Casimir bounds for a Heisenberg magnet on a graph of eight sites and ten bonds

Site i has spin sᵢ and spin vector Sᵢ (ħ = 1). Enclose the lowest eigenvalue E₀ of
  (a) H = 2S₁·S₂ + S₂·S₃ + S₂·S₄ + S₂·S₅ + 2S₃·S₄ + 2S₃·S₅ + 2S₃·S₆ + 2S₄·S₅ + 2S₄·S₇ + 2S₅·S₈, with all spins 1/2
  (b) H = S₁·S₂ + S₂·S₃ + S₂·S₄ + S₂·S₅ + S₃·S₄ + S₃·S₅ + S₃·S₆ + 2S₄·S₅ + S₄·S₇ + S₅·S₈, with all spins 1/2

Bounds are rounded outwards (lower ones down, upper ones up). Percentages come from the rounded numbers as printed.

(a) Giving each term its own lowest eigenvalue, E₀ ≥ −51/4. Larger blocks can do better, and the addition of angular momenta solves some of them.

If the spins of two groups of sites add up to p ≥ q, the scalar product of their spin vectors is at least −q(p + 1). Allowing stars (a site with some of its neighbours), write H as the sum of the left sides in
  2S₁·S₂ ≥ −2·(1/2)·(3/2) = −3/2
  S₃·S₆ ≥ −(1/2)·(3/2) = −3/4
  S₄·S₇ ≥ −3/4
  S₅·S₈ ≥ −3/4
  S₃·(S₂ + S₄ + S₅ + S₆) ≥ −(1/2)·3 = −3/2
  S₄·(S₂ + S₃ + S₅ + S₇) ≥ −3/2
  S₅·(S₂ + S₃ + S₄ + S₈) ≥ −3/2
The shared terms add up: 1 + 1 = 2 for S₃·S₆, S₄·S₇, S₅·S₈, S₃·S₄, S₃·S₅, S₄·S₅. So E₀ ≥ −33/4 = −8.25. Allowing fully connected groups gains nothing. Allowing bipartite blocks (two groups with every bond between them) gains nothing.

For an upper bound, take 5a − b − c, where a = (1,2)(3,6)(4,7)(5,8), b = (1,2)(3,7)(4,8)(5,6), c = (1,2)(3,8)(4,6)(5,7) are products of singlets (↑↓ − ↓↑)/√2. Between two of them, Sᵢ·Sⱼ is −3/4 or 3/4 times the overlap if their bonds link i to j in an odd or even number of steps, and otherwise 0. So
  ⟨a|H|a⟩ = (3/4)(−2 − 2 − 2 − 2) = −6
  ⟨a|b⟩ = 1/4, ⟨a|H|b⟩ = (3/16)(−2 + 2 + 2 − 2 + 2 − 2 − 2) = −3/8
  ⟨a|c⟩ = 1/4, ⟨a|H|c⟩ = (3/16)(−2 + 2 + 2 − 2 + 2 − 2 − 2) = −3/8
  ⟨b|H|b⟩ = (3/4)(−2) = −3/2
  ⟨b|c⟩ = 1/4, ⟨b|H|c⟩ = (3/16)(−2 + 2 + 2 − 2 + 2 − 2 − 2) = −3/8
  ⟨c|H|c⟩ = (3/4)(−2) = −3/2
and ⟨H⟩ = [25·(−6) − 10·(−3/8) − 10·(−3/8) − 3/2 + 2·(−3/8) − 3/2]/[25 − 10·(1/4) − 10·(1/4) + 1 + 2·(1/4) + 1] = −13/2 = −6.5.

Hence −8.25 ≤ E₀ ≤ −6.5, a gap of 27% of the trial energy's depth below the spectrum's mean (at 0). Numerically (uncertified) E₀ ≈ −6.5742, so the lower bound has 96% of the slack.

(b) Term by term, E₀ ≥ −33/4.

Allowing stars, write H as the sum of the left sides in
  (1/2)S₁·S₂ ≥ −(1/2)·(1/2)·(3/2) = −3/8
  (1/2)S₃·S₆ ≥ −3/8
  (1/2)S₂·(S₁ + S₃ + S₄ + S₅) ≥ −(1/2)·(1/2)·3 = −3/4
  (1/2)S₃·(S₂ + S₄ + S₅ + S₆) ≥ −3/4
  (1/2)S₄·(S₅ + S₇) ≥ −(1/2)·(1/2)·2 = −1/2
  (1/2)S₄·(S₂ + S₃ + S₅ + S₇) ≥ −3/4
  (1/2)S₅·(S₄ + S₈) ≥ −1/2
  (1/2)S₅·(S₂ + S₃ + S₄ + S₈) ≥ −3/4
Here 1/2 + 1/2 = 1 for S₁·S₂, S₃·S₆, S₂·S₃, S₂·S₄, S₂·S₅, S₃·S₄, S₃·S₅, S₄·S₇, S₅·S₈; 1/2 + 1/2 + 1/2 + 1/2 = 2 for S₄·S₅. So E₀ ≥ −19/4 = −4.75. Allowing fully connected groups gains nothing. Allowing bipartite blocks gains nothing.

For an upper bound, take 3a + 4b − c − d, where a = (1,2)(3,6)(4,5)(7,8), b = (1,2)(3,6)(4,7)(5,8), c = (1,6)(2,3)(4,5)(7,8), d = (1,3)(2,7)(4,6)(5,8). So
  ⟨a|H|a⟩ = (3/4)(−1 − 1 − 2) = −3
  ⟨a|b⟩ = 1/2, ⟨a|H|b⟩ = (3/8)(−1 − 1 − 2 − 1 − 1) = −9/4
  ⟨a|c⟩ = −1/2, ⟨a|H|c⟩ = (−3/8)(−1 − 1 − 1 − 2) = 15/8
  ⟨a|d⟩ = 1/8, ⟨a|H|d⟩ = (3/32)(−1 + 1 + 1 − 1 + 1 − 1 − 1 − 2 − 1 − 1) = −15/32
  ⟨b|H|b⟩ = (3/4)(−1 − 1 − 1 − 1) = −3
  ⟨b|c⟩ = −1/4, ⟨b|H|c⟩ = (−3/16)(−1 − 1 − 1 − 2 − 1 − 1) = 21/16
  ⟨b|d⟩ = 1/4, ⟨b|H|d⟩ = (3/16)(−1 + 1 + 1 + 1 − 1 − 1 − 1) = −3/16
  ⟨c|H|c⟩ = (3/4)(−1 − 2) = −9/4
  ⟨c|d⟩ = 1/8, ⟨c|H|d⟩ = (3/32)(1 − 1 + 1 − 1 − 1 + 1 + 1 − 2 − 1 − 1) = −9/32
  ⟨d|H|d⟩ = (3/4)(−1) = −3/4
and ⟨H⟩ = [9·(−3) + 24·(−9/4) − 6·(15/8) − 6·(−15/32) + 16·(−3) − 8·(21/16) − 8·(−3/16) − 9/4 + 2·(−9/32) − 3/4]/[9 + 24·(1/2) − 6·(−1/2) − 6·(1/8) + 16 − 8·(−1/4) − 8·(1/4) + 1 + 2·(1/8) + 1] = −300/83 ≤ −3.6144.

Hence −4.75 ≤ E₀ ≤ −3.6144, a gap of 31% of the trial energy's depth below the spectrum's mean (at 0). Numerically E₀ ≈ −3.6865, so the lower bound has 94% of the slack.